A Schur complement for the quantum dimer model on a graph of eight sites and 13 bonds

The bonds ⟨ij⟩ are 1–2, 1–3, 2–3, 2–4, 3–4, 3–5, 4–5, 4–6, 5–6, 5–7, 5–8, 6–8, 7–8. The states are the coverings of all sites by disjoint bonds. Each way of re-pairing two dimers has amplitude −t, and adds v to the energy of the covering that allows it. Enclose the lowest eigenvalue E₀ for
  (a) t = 1; v = −3
  (b) t = 3; v = −1

Bounds, including intermediate ones, are rounded outwards (lower ones down, upper ones up). Percentages come from the rounded numbers as printed.

(a) No off-diagonal element is positive, so by Perron–Frobenius some ground state is nonnegative and has every symmetry. The amplitudes are ψ₁ on [1–2 3–4 5–6 7–8], ψ₂ on [1–2 3–4 5–7 6–8], ψ₃ on [1–2 3–5 4–6 7–8], ψ₄ on [1–3 2–4 5–6 7–8], ψ₅ on [1–3 2–4 5–7 6–8]. On the amplitudes, H acts as
  (Hψ)₁ = −9ψ₁ − ψ₂ − ψ₃ − ψ₄
  (Hψ)₂ = −ψ₁ − 6ψ₂ − ψ₅
  (Hψ)₃ = −ψ₁ − 3ψ₃
  (Hψ)₄ = −ψ₁ − 6ψ₄ − ψ₅
  (Hψ)₅ = −ψ₂ − ψ₄ − 6ψ₅

Single out ψ₁, which has the lowest diagonal entry. Call its index a, and write Hₐₖ for the coefficient of ψₖ in (Hψ)ₐ. The block Q of the other amplitudes has no positive off-diagonal element. So for any positive vector u, it exceeds the diagonal matrix of the ratios dₖ = (Qu)ₖ/uₖ by a sum of squares. Eliminating those amplitudes then proves H ≥ E, if E is below every dₖ and Σₖ HₐₖHₖₐ/(dₖ − E) ≤ Hₐₐ − E. With u = (1, …, 1) the ratios are −7, −3, −7, −8, and E = −9.85 passes:
  1/(−7 + 9.85) + 1/(−3 + 9.85) + 1/(−7 + 9.85) ≤ 0.8478 ≤ −9 + 9.85 = 0.85.

With u = (4, 2, 4, 3) the ratios are −27/4, −3, −27/4, −26/3, and E = −9.81 passes:
  1/(−27/4 + 9.81) + 1/(−3 + 9.81) + 1/(−27/4 + 9.81) ≤ 0.8005 ≤ −9 + 9.81 = 0.81.

For an upper bound, ψ = (13, 4, 2, 4, 2) has Hψ = (−127, −39, −19, −39, −20) and ⟨H⟩ = (−1651 − 156 − 38 − 156 − 40)/(169 + 16 + 4 + 16 + 4) = −2041/209 ≤ −9.7655. Second-order perturbation theory, Hₐₐ − Σₖ HₐₖHₖₐ/(Hₖₖ − Hₐₐ), gives −9 − 1/3 − 1/6 − 1/3 ≈ −9.833, provably too low.

Hence −9.81 ≤ E₀ ≤ −9.7655, a gap of 5.8% of the trial energy's depth below the best unsymmetrized configuration (at −9). Numerically (uncertified) E₀ ≈ −9.7660, so the lower bound has 99% of the slack.

(b) Now
  (Hψ)₁ = −3ψ₁ − 3ψ₂ − 3ψ₃ − 3ψ₄
  (Hψ)₂ = −3ψ₁ − 2ψ₂ − 3ψ₅
  (Hψ)₃ = −3ψ₁ − ψ₃
  (Hψ)₄ = −3ψ₁ − 2ψ₄ − 3ψ₅
  (Hψ)₅ = −3ψ₂ − 3ψ₄ − 2ψ₅

Single out ψ₁. With u = (1, …, 1) the ratios are −5, −1, −5, −8, and E = −8.84 passes:
  9/(−5 + 8.84) + 9/(−1 + 8.84) + 9/(−5 + 8.84) ≤ 5.8355 ≤ −3 + 8.84 = 5.84.

With u = (30, 16, 30, 27) the ratios are −47/10, −1, −47/10, −26/3, and E = −8.69 passes:
  9/(−47/10 + 8.69) + 9/(−1 + 8.69) + 9/(−47/10 + 8.69) ≤ 5.6817 ≤ −3 + 8.69 = 5.69.

For an upper bound, ψ = (11, 8, 4, 8, 7) has Hψ = (−93, −70, −37, −70, −62) and ⟨H⟩ = (−1023 − 560 − 148 − 560 − 434)/(121 + 64 + 16 + 64 + 49) = −2725/314 ≤ −8.6783. Second-order perturbation theory gives −3 − 9 − 9/2 − 9 = −25.5, provably too low.

Hence −8.69 ≤ E₀ ≤ −8.6783, a gap of 0.21% of the trial energy's depth below the best unsymmetrized configuration (at −3). Numerically E₀ ≈ −8.6831, so the lower bound has 59% of the slack.